Bounds from concavity in the Hubbard model on a chain with four-rings and five sites per cell at n = 1

Spin-½ electrons move on an infinite one-dimensional lattice with sites A, B, C, D and E in each cell. Each cell's bonds, with the far end's cell offset in brackets, are of four types:
  α: A–E
  β: B–C, B–D
  γ: C–E, D–E
  δ: A–A(1)
Coordination numbers are 3 for A and E, and 2 for B, C and D.

  H = −Σ_bonds t T_ij + Σ_sites (U/2) q_i²,

with T_ij = Σ_σ (c†_iσ c_jσ + h.c.) and q_i = n_i − 1. Here t = 1 and U = 8. There is n = 1 electron per site, and e is the ground-state energy per site. What do energy bounds at other values of U prove about w = ⟨∂H/∂U⟩ per site, in any ground state at U = 8?

Bounds on e and w are rounded outwards (lower ones down, upper ones up). Gaps come from the printed numbers.

Here w = 0.1⟨q_i² on A⟩ + 0.1⟨q_i² on B⟩ + 0.2⟨q_i² on C and D⟩ + 0.1⟨q_i² on E⟩, averaged over equivalent terms. The ground state at U = 8 is a trial state at any other U, so e(U) ≤ e(8) + (U − 8)w. A lower bound at a larger U therefore limits w from below, and one at a smaller U from above.

Lower bounds come from Anderson's argument. In a symmetry-averaged state equivalent terms have equal means, so one cell of H has the same mean as any cluster operator h with the same total coefficient for each type of term. That mean is at least the lowest level of h over all particle numbers, or the sum of these if several clusters share h. The equivalent sites are C ~ D. The coefficients are optimized on the sites A0 B0 C0 E0 (I) and A0 A1 E1 A2 (II), and then on A0 E0 A1 B1 C1 D1 E1 A2, there with T_ij and S_i·S_j allowed on further pairs (S_i the spin at i), in 8 s a point. Sites are named by position, so B1 is site B of cell 1. Upper bounds are from matrix-product states of bond dimension up to 56. The gap between the two is given relative to the energy that the upper bound gains over uncorrelated sites, filled at random so as to minimize just the on-site terms. These have energy 0.

At U = 8, with sites numbered from 1 as listed, the coefficients on four sites round to
  h on I = −0.46 T_14 − 2 T_23 − 2 T_34 − 0.13 q_1² + 4 q_2² + 8 q_3² + 3.64 q_4².
  h on II = −0.54 T_23 − (T_12 + T_24)/2 + 0.35(q_1² + q_4²)/2 + 3.78 q_2² + 0.36 q_3².
With 0, 1, 2, … electrons the lowest levels are about 15.51, 6.08, 0.87, −2.054, −2.050, −2.054, 0.87, 6.08, 15.51 on I; 4.49, 0.50, −0.24, −0.45, −0.585, −0.45, −0.24, 0.50, 4.49 on II. The proved minima give e ≥ [−2.0536 − 0.5855]/5 ≥ −0.5279. A separate certificate, not shown, has less rounded coefficients, and its own minima over all particle numbers give −0.5272.

At U = 16, the coefficients on four sites round to
  h on I = −0.48 T_14 − 2 T_23 − 2 T_34 − 0.07 q_1² + 8 q_2² + 16 q_3² + 7.44 q_4².
  h on II = −0.52 T_23 − (T_12 + T_24)/2 + 0.62(q_1² + q_4²)/2 + 7.45 q_2² + 0.56 q_3².
The levels are about 31.37, 14.49, 5.85, −1.091, −1.087, −1.091, 5.85, 14.49, 31.37 on I; 8.63, 1.07, 0.34, −0.02, −0.287, −0.02, 0.34, 1.07, 8.63 on II. The proved minima give e ≥ [−1.0913 − 0.2868]/5 ≥ −0.2757. A separate certificate with less rounded coefficients gives −0.2747.

The table's other lower bounds, including all those on 8 sites, come from separate certificates that are not shown. Unless stated otherwise, what follows uses the better lower bound in each row.
U | lower bound, 4 sites | lower bound, 8 sites | upper bound | gap
0 | −1.6164 | −1.2329 | – | –
2 | −1.1808 | −0.8713 | – | –
4 | −0.8731 | −0.6364 | −0.5982 | 6.4%
6 | −0.6663 | −0.4851 | – | –
8 | −0.5272 | −0.3856 | −0.3628 | 6.3%
12 | −0.3636 | −0.2688 | – | –
16 | −0.2747 | −0.2046 | −0.1954 | 4.7%
24 | −0.1832 | −0.1377 | – | –
32 | −0.1371 | −0.1035 | – | –

The chords from U = 8 are:
  to 0: w ≤ (−0.3628 + 1.2329)/8 ≤ 0.109
  to 2: w ≤ (−0.3628 + 0.8713)/6 ≤ 0.085
  to 4: w ≤ (−0.3628 + 0.6364)/4 ≤ 0.069
  to 6: w ≤ (−0.3628 + 0.4851)/2 ≤ 0.062
  to 12: w ≥ (−0.2688 + 0.3628)/4 ≥ 0.023
  to 16: w ≥ (−0.2046 + 0.3628)/8 ≥ 0.019
  to 24: w ≥ (−0.1377 + 0.3628)/16 ≥ 0.014
  to 32: w ≥ (−0.1035 + 0.3628)/24 ≥ 0.010
So 0.023 ≤ w ≤ 0.062, from U = 12 and 6. The trial state has 0.037 (uncertified). With four sites the range is 0.011 to 0.128.

At U = 4 the best chords go to 6 and 2: w ≥ (−0.4851 + 0.5982)/2 ≥ 0.056 and w ≤ (−0.5982 + 0.8713)/2 ≤ 0.137, against 0.090 in the trial state.
At U = 16 the best chords go to 24 and 12: w ≥ (−0.1377 + 0.1954)/8 ≥ 0.007 and w ≤ (−0.1954 + 0.2688)/4 ≤ 0.019, against 0.011 in the trial state.
Thus w falls by at least 0.037 from U = 4 to 16. Concavity also fills in the table: e(10) is at least the average of −0.3856 and −0.2688, so at least −0.3272, and at most −0.3628 + 2 × (0.062) ≤ −0.2388.